Testing eleven moments of four fermion modes

The c are fermion operators, and n = c†c. Does any state have these means?
  (a) ⟨n₂⟩ = 0.15, ⟨n₃⟩ = 0.85, ⟨n₄⟩ = 0.1, ⟨n₁n₃⟩ = 0.8, ⟨n₁n₄⟩ = 0.05, ⟨n₂n₃⟩ = 0.05, ⟨c†₃c₄⟩ = −0.15, ⟨n₁c†₃c₄⟩ = −0.2, ⟨n₃c†₁c₂⟩ = 0.2, ⟨c†₁c†₂c₄c₃⟩ = 0, ⟨c†₁c†₃c₄c₂⟩ = 0.2
  (b) ⟨n₂⟩ = 0.3, ⟨n₃⟩ = 0.5, ⟨n₄⟩ = 0.75, ⟨n₁n₃⟩ = 0, ⟨n₁n₄⟩ = 0.35, ⟨n₂n₃⟩ = 0.05, ⟨c†₃c₄⟩ = −0.05, ⟨n₁c†₃c₄⟩ = −0.4, ⟨n₃c†₁c₂⟩ = 0.2, ⟨c†₁c†₂c₄c₃⟩ = 0.1, ⟨c†₁c†₃c₄c₂⟩ = −0.1
  (c) ⟨n₂⟩ = 0.6, ⟨n₃⟩ = 0.9, ⟨n₄⟩ = 0.3, ⟨n₁n₃⟩ = 0.4, ⟨n₁n₄⟩ = 0.1, ⟨n₂n₃⟩ = 0, ⟨c†₃c₄⟩ = −0.1, ⟨n₁c†₃c₄⟩ = 0.2, ⟨n₃c†₁c₂⟩ = 0.3, ⟨c†₁c†₂c₄c₃⟩ = −0.3, ⟨c†₁c†₃c₄c₂⟩ = −0.2
  (d) ⟨n₂⟩ = 0.55, ⟨n₃⟩ = 0.3, ⟨n₄⟩ = 0.75, ⟨n₁n₃⟩ = 0.05, ⟨n₁n₄⟩ = 0.1, ⟨n₂n₃⟩ = 0.25, ⟨c†₃c₄⟩ = 0.05, ⟨n₁c†₃c₄⟩ = 0.2, ⟨n₃c†₁c₂⟩ = 0.05, ⟨c†₁c†₂c₄c₃⟩ = 0.1, ⟨c†₁c†₃c₄c₂⟩ = 0.15

(a) For A = x₁·c†₁c₃ + x₂·c†₁c₄ + x₃·c†₂c₃ + x₄·c†₃c₂ with real x, every state has ⟨A†A⟩ = xᵀMx ≥ 0 (the G condition). Here Mᵢⱼ is the real part of ⟨Oᵢ†Oⱼ⟩, for the operators O in A. The given means are real, so the adjoint of each operator has the same mean:
  M₁₁ = ⟨n₃⟩ − ⟨n₁n₃⟩; M₁₂ = ⟨c†₃c₄⟩ − ⟨n₁c†₃c₄⟩; M₁₃ = −⟨n₃c†₁c₂⟩; M₁₄ = 0
  M₂₂ = ⟨n₄⟩ − ⟨n₁n₄⟩; M₂₃ = −⟨c†₁c†₃c₄c₂⟩; M₂₄ = −⟨c†₁c†₂c₄c₃⟩
  M₃₃ = ⟨n₃⟩ − ⟨n₂n₃⟩; M₃₄ = 0
  M₄₄ = ⟨n₂⟩ − ⟨n₂n₃⟩
With the given numbers, M = [[0.05, 0.05, −0.2, 0], [0.05, 0.05, −0.2, 0], [−0.2, −0.2, 0.8, 0], [0, 0, 0, 0.1]]. No principal 2 × 2 minor is negative. Completing squares,
  20xᵀMx = 2x₄² + (x₁ + x₂ − 4x₃)².

No square has a negative coefficient, which proves nothing by itself. But the means are those of −|1100⟩ + 4|1010⟩ − |1001⟩ + |0110⟩ + |0101⟩ (created in the order of the modes), of squared norm 20.

(b) With the given numbers, M = [[0.5, 0.35, −0.2, 0], [0.35, 0.4, 0.1, −0.1], [−0.2, 0.1, 0.45, 0], [0, −0.1, 0, 0.25]]. Completing squares,
  20xᵀMx = (1/5)(−2x₂ + 5x₄)² + (1/9)(−4x₁ + 2x₂ + 9x₃)² + (1/666)(74x₁ + 71x₂)² − (301/370)x₂².

The squared forms are independent, so a negative coefficient makes xᵀMx negative for some x, and no state has these means. For example, A = 2c†₁c₃ − 2c†₁c₄ + c†₂c₃ − c†₃c₂ demands ⟨n₂⟩ + 5⟨n₃⟩ + 4⟨n₄⟩ − 8⟨c†₃c₄⟩ − 4⟨n₁n₃⟩ − 4⟨n₁n₄⟩ − 2⟨n₂n₃⟩ + 8⟨n₁c†₃c₄⟩ − 4⟨n₃c†₁c₂⟩ − 4⟨c†₁c†₂c₄c₃⟩ + 4⟨c†₁c†₃c₄c₂⟩ ≥ 0, but 0.3 + 5·0.5 + 4·0.75 − 8·(−0.05) − 4·0.35 − 2·0.05 + 8·(−0.4) − 4·0.2 − 4·0.1 + 4·(−0.1) = −0.1.

(c) With the given numbers, M = [[0.5, −0.3, −0.3, 0], [−0.3, 0.2, 0.2, 0.3], [−0.3, 0.2, 0.9, 0], [0, 0.3, 0, 0.6]]. Completing squares,
  10xᵀMx = (3/2)(x₂ + 2x₄)² + (1/2)(−6x₁ + x₂ + 4x₃)² + (9x₁ + x₃)² − 94x₁².

No state has these means: A = c†₁c₃ + 2c†₁c₄ − c†₃c₂ demands ⟨n₂⟩ + ⟨n₃⟩ + 4⟨n₄⟩ + 4⟨c†₃c₄⟩ − ⟨n₁n₃⟩ − 4⟨n₁n₄⟩ − ⟨n₂n₃⟩ − 4⟨n₁c†₃c₄⟩ + 4⟨c†₁c†₂c₄c₃⟩ ≥ 0, but 0.6 + 0.9 + 4·0.3 + 4·(−0.1) − 0.4 − 4·0.1 − 4·0.2 + 4·(−0.3) = −0.5.

(d) With the given numbers, M = [[0.25, −0.15, −0.05, 0], [−0.15, 0.65, −0.15, −0.1], [−0.05, −0.15, 0.05, 0], [0, −0.1, 0, 0.3]]. Completing squares,
  20xᵀMx = (2/3)(−x₂ + 3x₄)² + (−x₁ − 3x₂ + x₃)² + (2x₁ − 3x₂)² − (17/3)x₂².

No state has these means: A = c†₁c₃ + c†₁c₄ + 3c†₂c₃ demands 10⟨n₃⟩ + ⟨n₄⟩ + 2⟨c†₃c₄⟩ − ⟨n₁n₃⟩ − ⟨n₁n₄⟩ − 9⟨n₂n₃⟩ − 2⟨n₁c†₃c₄⟩ − 6⟨n₃c†₁c₂⟩ − 6⟨c†₁c†₃c₄c₂⟩ ≥ 0, but 10·0.3 + 0.75 + 2·0.05 − 0.05 − 0.1 − 9·0.25 − 2·0.2 − 6·0.05 − 6·0.15 = −0.15.